Ising model on the half-garnet lattice, with J₁, J₂, Y and h

The infinite half-garnet lattice has sites (3,0,−2), (2,1,0), (−2,3,0), (0,2,1), (1,0,2), (0,−2,3), repeated with periods (4,4,4), (4,−4,4) and (−4,4,4), with metric R² = x² + y² + z². Each site has a spin σ = ±1, and H = Σ J σᵢσⱼ + Σ Y σᵢσⱼσₖσₗ − Σ h σᵢ, counting each pair once, with couplings labelled by symmetry class. Y acts on every image of the tetrahedron (2,1,0), (−2,3,0), (0,2,1), (1,0,2) (4 per site).

class | R² | example | pairs per site
1 | 6 | (2,1,0) to (0,2,1) | 2
2 | 20 | (2,1,0) to (−2,3,0) | 2

Bound the ground-state energy per site, E₀, for (J₁, J₂, Y, h) = (6, 2, −1, 5), (−12, 6, 1, 7) and (8, 3, 1, 5).

With spatial averages M = ⟨σ⟩, C = ⟨σᵢσⱼ⟩ and U = ⟨σᵢσⱼσₖσₗ⟩, the energy per site is E = 2J₁C₁ + 2J₂C₂ + 4YU − hM. An inequality that holds in every state of a small cluster can be averaged over all the cluster's symmetry images. That makes it a linear constraint on these moments in any configuration, periodic or not. Below, a, b, c, … are the values on a cluster's sites, in order, and brackets give the classes of their pairs. Each step adds a constraint that the last optimum violates, and minimizes E again. The steps were picked from a wider search, with the final certificate known.

For (6, 2, −1, 5), E = −5M + 12C₁ + 4C₂ − 4U. Term by term, E ≥ −25 at the moments (M, C₁, C₂, U) = (1, −1, −1, 1).
On the pair a (2,1,0), b (−2,3,0) [in class 2], L₁ = ⟨(1−a)(1−b)⟩ = 1 − 2M + C₂ ≥ 0. It was −2 at the last optimum; now linear programming gives E ≥ −20 at (0, −1, −1, 1).
On the equilateral triangle a (2,1,0), b (0,2,1), c (1,0,2) [all pairs in class 1], ⟨(a+b+c)²⟩ = 3 + 6C₁ ≥ 1, as the sum is odd, so L₂ = 1 + 3C₁ ≥ 0. It was −2; now E ≥ −12 at (0, −1/3, −1, 1).
On (2,1,0), (−2,3,0), (0,2,1) [ac, bc in class 1; ab in 2], (a+b+c)² ≥ 1 gives L₃ = 1 + 2C₁ + C₂ ≥ 0. It was −2/3; now E ≥ −11 at (1/3, −1/3, −1/3, 1).
On the tetrahedron a (2,1,0), b (−2,3,0), c (0,2,1), d (1,0,2), add these lines, whose means follow the arrows:
  −(a + b + c + d) → −4M
  ac + ad + cd → 3C₁
  −abcd → −U
Over 2⁴ states the least sum is −2, so L₄ = 2 − 4M + 3C₁ − U ≥ 0. It was −4/3; now E ≥ −28/3 at (0, −1/3, −1/3, 1).
On a (3,0,−2), b (4,2,−1), c (2,1,0), d (0,2,1), e (1,0,2), add:
  ab + de → 2C₁
  −(abcd + abce + acde + bcde) → −4U
Over 2⁵ states the least sum is −2, so L₅ = 1 + C₁ − 2U ≥ 0. It was −4/3; now E ≥ −99/13 at (3/13, −3/13, −7/13, 5/13).
On the sites of L₅, add:
  −2(a + b + d + e) − 4c → −12M
  2(ac + bc + cd + ce) → 8C₁
  ae + bd → 2C₂
  −(abcd + abce + acde + bcde) → −4U
Over 2⁵ states the least sum is −6, so L₆ = 3 − 6M + 4C₁ + C₂ − 2U ≥ 0. It was −8/13; now E ≥ −65/9 at (1/9, −1/3, −1/3, 1/3).
The certificate is E + 65/9 = (7/18)L₂ + (19/6)L₃ + (7/6)L₅ + (5/6)L₆, in which no term is negative. From above, a search of periodic cells suggests σ = −1 only where 3x + 4z ≡ 0, 1, 4, 12, 15, 16, 18, 19, 21, 22 mod 24 (36-site cell). Per cell 48 of 72 and 48 of 72 pairs are antiparallel, which matches the optimum, so E₀ = −65/9.
Relative to the ordering energy (a uniformly random configuration’s energy minus this one’s), 65/9, the gap went 246%, 177%, 66%, 52%, 29%, 5.4%, 0, and dropping one constraint reopens it to 2.0% (L₂), 29% (L₃), 22% (L₅) or 5.4% (L₆). For general couplings the multipliers are (12J₁ − 24J₂ + 12Y − h)/18 on L₂, (12J₂ − h)/6 on L₃, (−12Y − h)/6 on L₅ and h/6 on L₆. Varying J₂ alone, the proof holds for 5/12 ≤ J₂ ≤ 55/24.

For (−12, 6, 1, 7), E = −7M − 24C₁ + 12C₂ + 4U. With L₁ to L₆, E ≥ −40 at (0, 1, −1, −1).
On the sites of L₃, (a+b−c)² ≥ 1 gives L₇ = 1 − 2C₁ + C₂ ≥ 0. It was −2; now E ≥ −23 at (1, 1, 1, −1).
On the sites of L₄, add:
  −(ad + bc) → −2C₁
  abcd → U
Over 2⁴ states the least sum is −1, so L₈ = 1 − 2C₁ + U ≥ 0. It was −2; now E ≥ −16 at (0, 0, −1, −1).
On the sites of L₄, add:
  cd → C₁
  ab → C₂
  abcd → U
Over 2⁴ states the least sum is −1, so L₉ = 1 + C₁ + C₂ + U ≥ 0. It was −1; now E ≥ −79/5 at (1/5, 1/5, −3/5, −3/5).
On the sites of L₅, add:
  ae + bd → 2C₂
  abcd + abce + acde + bcde → 4U
Over 2⁵ states the least sum is −2, so L₁₀ = 1 + C₂ + 2U ≥ 0. It was −4/5; now E ≥ −47/3 at (1/3, 1/3, −1/3, −1/3).
The certificate is E + 47/3 = (7/2)L₁ + (25/3)L₇ + (11/3)L₈ + (1/6)L₁₀. Take σ = −1 only where 3x + 4z ≡ 0, 1, 5, 10, 12, 14, 19, 23 mod 24 (36-site cell). Per cell 24 of 72 and 48 of 72 pairs are antiparallel, which matches the optimum, so E₀ = −47/3.
Relative to the ordering energy, 47/3, the gap went 155%, 47%, 2.1%, 0.85%, 0, and dropping one constraint reopens it to 20% (L₁), 104% (L₇), 47% (L₈) or 0.85% (L₁₀). The simpler choice of σ = −1 only where x − y + z ≡ 1 mod 8 (12-site cell) has moments (1/2, 1/2, 0, 0), so the certificate's nonzero term is L₁₀ = 1, and it lies (1/6)·1 = 1/6 above the lower bound.

For (8, 3, 1, 5), E = −5M + 16C₁ + 6C₂ + 4U. With L₁ to L₁₀, E ≥ −31/3 at (1/3, −1/3, −1/3, −1/3).
On a (−4,2,−1), b (−6,1,0), c (2,1,0), d (−2,3,0), e (−8,2,1), f (0,2,1), g (−7,0,2), k (1,0,2), l (−8,−2,3), m (0,−2,3), o (−2,−3,4), p (−6,−1,4), r (2,−1,4), s (−4,−2,5), add:
  −(a + b + d + f + m + o + p + s) → −8M
  2(bg + fk + gp + km) + ab + ad + be + cf + ck + df + eg + gl + kr + lp + mo + mr + os + ps → 22C₁
  ae + af + bd + bp + cd + fm + ls + ms + op + or → 10C₂
  abeg + cdfk + glps + kmor → 4U
Over 2¹⁴ states the least sum is −12, so L₁₁ = 6 − 4M + 11C₁ + 5C₂ + 2U ≥ 0. It was −4/3; now E ≥ −190/21 at (8/21, −1/3, 1/21, −11/21).
On (2,1,0), (0,2,1) [in class 1], L₁₂ = ⟨(1−a)(1−b)⟩ = 1 − 2M + C₁ ≥ 0. It was −2/21; now E ≥ −9 at (1/3, −1/3, 0, −1/2).
On the sites of L₅, add:
  ab + de → 2C₁
  abcd + abce + acde + bcde → 4U
Over 2⁵ states the least sum is −2, so L₁₃ = 1 + C₁ + 2U ≥ 0. It was −1/3; now E ≥ −131/15 at (1/3, −1/3, −1/15, −1/3).
The certificate is E + 131/15 = (19/30)L₂ + (6/5)L₁₁ + (1/10)L₁₂ + (4/5)L₁₃. Take σ = −1 only at (0,−2,−5), (3,0,−2), (−3,4,−2), (−6,1,0), (6,3,0), (0,2,1), (2,−1,4), (−2,5,4), with periods (0,8,0), (8,0,8), (8,0,−8) (24-site cell). Per cell 32 of 48 and 24 of 48 pairs are antiparallel, and the moments are (1/3, −1/3, 0, −1/3), so −131/15 ≤ E₀ ≤ −25/3. The gap, (6/5)·(1/3) = 2/5, comes from L₁₁ = 1/3. The search did not close it.
Relative to the ordering energy, 25/3, the gap went 24%, 8.6%, 8.0%, 4.8%, and dropping one constraint widens it to 13% (L₂), 24% (L₁₁) or 8.0% (L₁₃). Dropping just L₁₂ costs nothing. The simpler choice of σ = −1 only where x − z ≡ 2, 7, 13 mod 16 (12-site cell) has moments (1/6, −1/3, −1/3, 0), so the certificate's nonzero terms are L₁₂ = 1/3 and L₁₃ = 2/3, and it lies (1/10)·(1/3) + (4/5)·(2/3) = 17/30 above the lower bound.

The searches whose results were kept took 1 s.